A moment hierarchy for spins 5/2 on a polyhedron of 8 triangles, 8 quadrilaterals and 2 octagons

All 20 sites have spin s = 5/2. H = Σ J Sᵢ·Sⱼ over 36 bonds:
J = 1 on the path 1–2–…–20, 1–12, 1–20, 2–4, 2–11, 3–5, 4–10, 5–9, 6–17, 7–9, 7–16, 8–16, 11–13, 12–14, 14–20, 15–19, 17–19, 18–20
It has 3.7×10¹⁵ states and 8 site symmetries. Enclose its ground-state energy E₀.

Bounds are rounded outwards (lower ones down, upper ones up). Gaps and percentages come from the printed bounds.

Luttinger–Tisza. As a matrix, J + diag(μ) ⪰ 0 for μ = 3 on {1,6,10,15}, 4 on {2,5,9,11,14,16,17,20}, 1 on {3,8,13,18} and 2 on {4,7,12,19}. Then H + ½Σ μSᵢ² is a sum of squares, and E₀ ≥ −½Σ μ s(s+1) = −½(4×3×8.75 + 8×4×8.75 + 4×1×8.75 + 4×2×8.75) ≥ −245.00. With s² instead, unentangled states have ⟨H⟩ ≥ −175.00.

Or split H into solvable pieces and their symmetry images, and add up the minima. S(A) sums the spins on the sites A:
  0.5 S₂·S(1,3,4,11) ≥ −0.5×(5/2)×(10 + 1) = −13.75 [8 images]
  0.5 S₁·S(2,12) ≥ −0.5×(5/2)×(5 + 1) = −7.5 [8 images]
  0.25 S(2,3,4)² ≥ 0.25×(1/2)×(3/2) = 0.1875 [8 images]
Pairs in several pieces get their full J: 2×0.5 = 1 on 1–2, 1–12, 2–3, 2–4, 2–11, 3–4 (and pairs equivalent by symmetry). Subtract the squares' s(s+1) terms, 6×8.75 = 52.5. So E₀ ≥ −8×13.75 − 8×7.5 + 8×0.1875 − 52.5 = −221. Luttinger–Tisza's optimum would make 0.5 S₂·S(1,3,4,11) ≈ −17.5, below its minimum.

Matrix-product states of spin 1 keeping 10, 30, 100 and 300 multiplets (57 s) certify E₀ ≤ −185.99, −190.51, −192.61 and −192.68. From below, minimize ⟨H⟩ over moments that obey ⟨O†O⟩ ≥ 0 for O in a growing span of operators, and two commutator conditions that any ground state meets. Quadratics are Sᵢ·Sⱼ, Sᵢ×Sⱼ and the symmetric traceless tensors SᵢᵃSⱼᵇ (also with i = j). Gaps are relative to the best trial energy, −192.68:
  the identity and the 20 spins, which is Luttinger–Tisza with the best μ (33 moments, <0.1 s): E₀ ≥ −245.00, gap 27%
  + quadratics on the 36 bonds (389 moments, 0.2 s): E₀ ≥ −194.28, gap 0.83%
  + quadratics on 88 pairs within distance 2 (1370 moments, 2 s): E₀ ≥ −193.54, gap 0.45%
  + quadratics on all 190 pairs (2441 moments, 16 s): E₀ ≥ −193.19, gap 0.26%
  + ⟨[H, Sᵢ·Sⱼ×Sₖ]⟩ = 0 (2441 moments, 14 s): E₀ ≥ −193.18, gap 0.26%
  + ⟨[O†, [H, O]]⟩ ≥ 0 (2441 moments, 36 s): E₀ ≥ −193.12, gap 0.23%
So −9.656 ≤ E₀/20 ≤ −9.634. Entanglement gains at least −175 + 192.68 = 17.68, and the enclosure's width, 0.44, is 2.5% of that.

The quadratics gain 51.81 in reaching −193.19. That bound falls to −197.24 (8% of the gain lost) without Sᵢ·Sⱼ, falls to −228.12 (67% of the gain lost) without Sᵢ×Sⱼ and barely changes without the tensors.

Uncertified mean ⟨Sᵢ·Sⱼ⟩ in the last relaxation (trial state in brackets), for 58 of the 190 pairs:
  distance 1: −6.62 (−6.62) on 8 pairs like 1–2, −7.25 (−7.21) on 4 pairs like 1–12, −6.96 (−6.90) on 8 pairs like 2–3, −6.64 (−6.65) on 8 pairs like 2–4, −6.54 (−6.54) on 4 pairs like 2–11, 5.97 (5.91) on 4 pairs like 3–4
  distance 2: 5.82 (5.83) on 8 pairs like 1–3
  distance 3: −5.58 (−5.62) on 8 pairs like 1–5
  distance 4: 5.43 (5.49) on 2 pairs like 1–6
  distance 5: −5.43 (−5.50) on 4 pairs like 1–7
The pieces' gap of 15% arises as the trial state's unrounded correlations give 0.5 S₂·S(1,3,4,11) ≈ −13.35 against −13.75, 0.5 S₁·S(2,12) ≈ −6.92 against −7.5 and 0.25 S(2,3,4)² ≈ 2.7 against 0.1875.

With ⟨H⟩ at most the trial energy, quadratics and commutators certify that in any ground state ⟨Sᵢ·Sⱼ⟩, averaged over the 4 pairs like 3–4, is in [4.53, 6.09], out of [−8.75, 6.25]. Likewise S(S+1) ≤ 7.5, so the total spin is at most 2.